Ising octahedron of six spins with a uniform cavity mode

With Pauli matrices X, Y, Z, and no cut-off on the quanta, whose energy is the unit,
H = h + a†a + gV(a + a†), g = 0.4,
h = 0.5(X₁ + X₂ + X₃ + X₄ + X₅ + X₆) + 0.25(Z₁Z₂ + Z₁Z₃ + Z₁Z₄ + Z₁Z₅ + Z₂Z₃ + Z₂Z₄ + Z₂Z₆ + Z₃Z₅ + Z₃Z₆ + Z₄Z₅ + Z₄Z₆ + Z₅Z₆),
V = Z₁ + Z₂ + Z₃ + Z₄ + Z₅ + Z₆.
Enclose the lowest energy E.

Bounds are rounded outwards (lower ones down, upper ones up). Gaps come from the printed numbers.

h has the lowest level −3.279. With |A|² = A†A, dropping |a + gV|² leaves h − 0.16V² ≥ −4.199, where
V² = 6 + 2(Z₁Z₂ + Z₁Z₃ + Z₁Z₄ + Z₁Z₅ + Z₁Z₆ + Z₂Z₃ + Z₂Z₄ + Z₂Z₅ + Z₂Z₆ + Z₃Z₄ + Z₃Z₅ + Z₃Z₆ + Z₄Z₅ + Z₄Z₆ + Z₅Z₆).
The bound ignores the commutators
C = [h, V] = −i(Y₁ + Y₂ + Y₃ + Y₄ + Y₅ + Y₆),
D = [V, C] = −2(X₁ + X₂ + X₃ + X₄ + X₅ + X₆),
C†C = 6 + 2(Y₁Y₂ + Y₁Y₃ + Y₁Y₄ + Y₁Y₅ + Y₁Y₆ + Y₂Y₃ + Y₂Y₄ + Y₂Y₅ + Y₂Y₆ + Y₃Y₄ + Y₃Y₅ + Y₃Y₆ + Y₄Y₅ + Y₄Y₆ + Y₅Y₆).

Eigenstates have ⟨[H, Va]⟩ = ⟨(C − V)a − gV²⟩ = 0. Adding cg times this and its adjoint turns the square into |a + g(1 − c)V − gcC|², and leaves h − g²[(1 + c²)V² − c(1 − c)D + c²C†C]. Its lowest level, a lower bound on E for any c, is at least −4.125 at c = 0.05, −4.075 at 0.1, −4.050 at 0.15, −4.053 at 0.2 and −4.089 at 0.25 (near the best of eleven values tried, 20 ms in all). For c = 0.15 the operator is
h − 0.1636V² + 0.0204D − 0.0036C†C = −1.0032 + 0.4592(X₁ + X₂ + X₃ + X₄ + X₅ + X₆) − 0.0072(Y₁Y₂ + Y₁Y₃ + Y₁Y₄ + Y₁Y₅ + Y₁Y₆ + Y₂Y₃ + Y₂Y₄ + Y₂Y₅ + Y₂Y₆ + Y₃Y₄ + Y₃Y₅ + Y₃Y₆ + Y₄Y₅ + Y₄Y₆ + Y₅Y₆) − 0.0772(Z₁Z₂ + Z₁Z₃ + Z₁Z₄ + Z₁Z₅ + Z₂Z₃ + Z₂Z₄ + Z₂Z₆ + Z₃Z₅ + Z₃Z₆ + Z₄Z₅ + Z₄Z₆ + Z₅Z₆) − 0.3272(Z₁Z₆ + Z₂Z₅ + Z₃Z₄).

The adiabatic bound works with the coordinate q = (a + a†)/2 instead. The zero-point energy of an oscillator of frequency κ gives a†a ≥ (1 − κ²)q² − (1 − κ)/2, and what is left can be minimized at each q. The lowest level of h + 0.8qV is concave in q, so it lies above its chords, and its slope is at most 4.8 in size. At q = 0, ±0.4, …, ±2.8 it is at least −3.279, −3.46, −3.997, −4.884, −6.104, −7.591, −9.252, −11.01. With κ = 0.05 the worst piece is −0.156 − 3.7175q + 0.9975q² − 0.475, at q ≈ 1.863, so E ≥ −4.095. A finer and wider grid gives −4.078 at κ = 0.05, and a coherent state at q = 2 gives E ≤ −3.590.

Ritz gives −3.466 with 1 quantum, −3.542 with 2, −3.632 with 4, −3.735 with 8 and −3.765207 with 16. From below, E ≥ x if every 64×64 pivot Fₙ = h + n − x − (n + 1)g²VFₙ₊₁⁻¹V is positive, where a completed square shows Fₙ ≥ n/2 for large n. With that and Ritz at 33 quanta, E is in [−3.7652372, −3.7652371] (0.1 s). Relative to the shift from h's level (≈ 0.486) the gaps are 89% (square), 59% (commutator) and 64% (adiabatic).

uncertified means | h | V² | D | C†C
lowest level at c = 0 | −1.96 | 14.02 | 10.69 | 2.24
at c = 0.15 | −1.52 | 16.65 | 10.06 | 2.00
Ritz state, with ⟨a†a⟩ ≈ 2.4 | −0.99 | 18.13 | 8.57 | 7.41

As g varies, with the lower bounds on the left:
g | square | commutator (c) | adiabatic (κ) | E | coherent state
0.1 | −3.311 | −3.298 (0.25) | −3.299 (0.96) | [−3.291, −3.290] | −3.278
0.2 | −3.415 | −3.361 (0.25) | −3.366 (0.85) | [−3.329, −3.328] | −3.278
0.3 | −3.630 | −3.500 (0.25) | −3.480 (0.6) | [−3.411, −3.410] | −3.278
0.4 | −4.199 | −4.050 (0.15) | −4.078 (0.05) | [−3.766, −3.765] | −3.590
0.6 | −10.250 | −10.240 (0.03) | −10.687 (0) | [−10.193, −10.192] | −10.182
0.8 | −20.179 | −20.175 (0.01) | −20.653 (0) | [−20.154, −20.153] | −20.150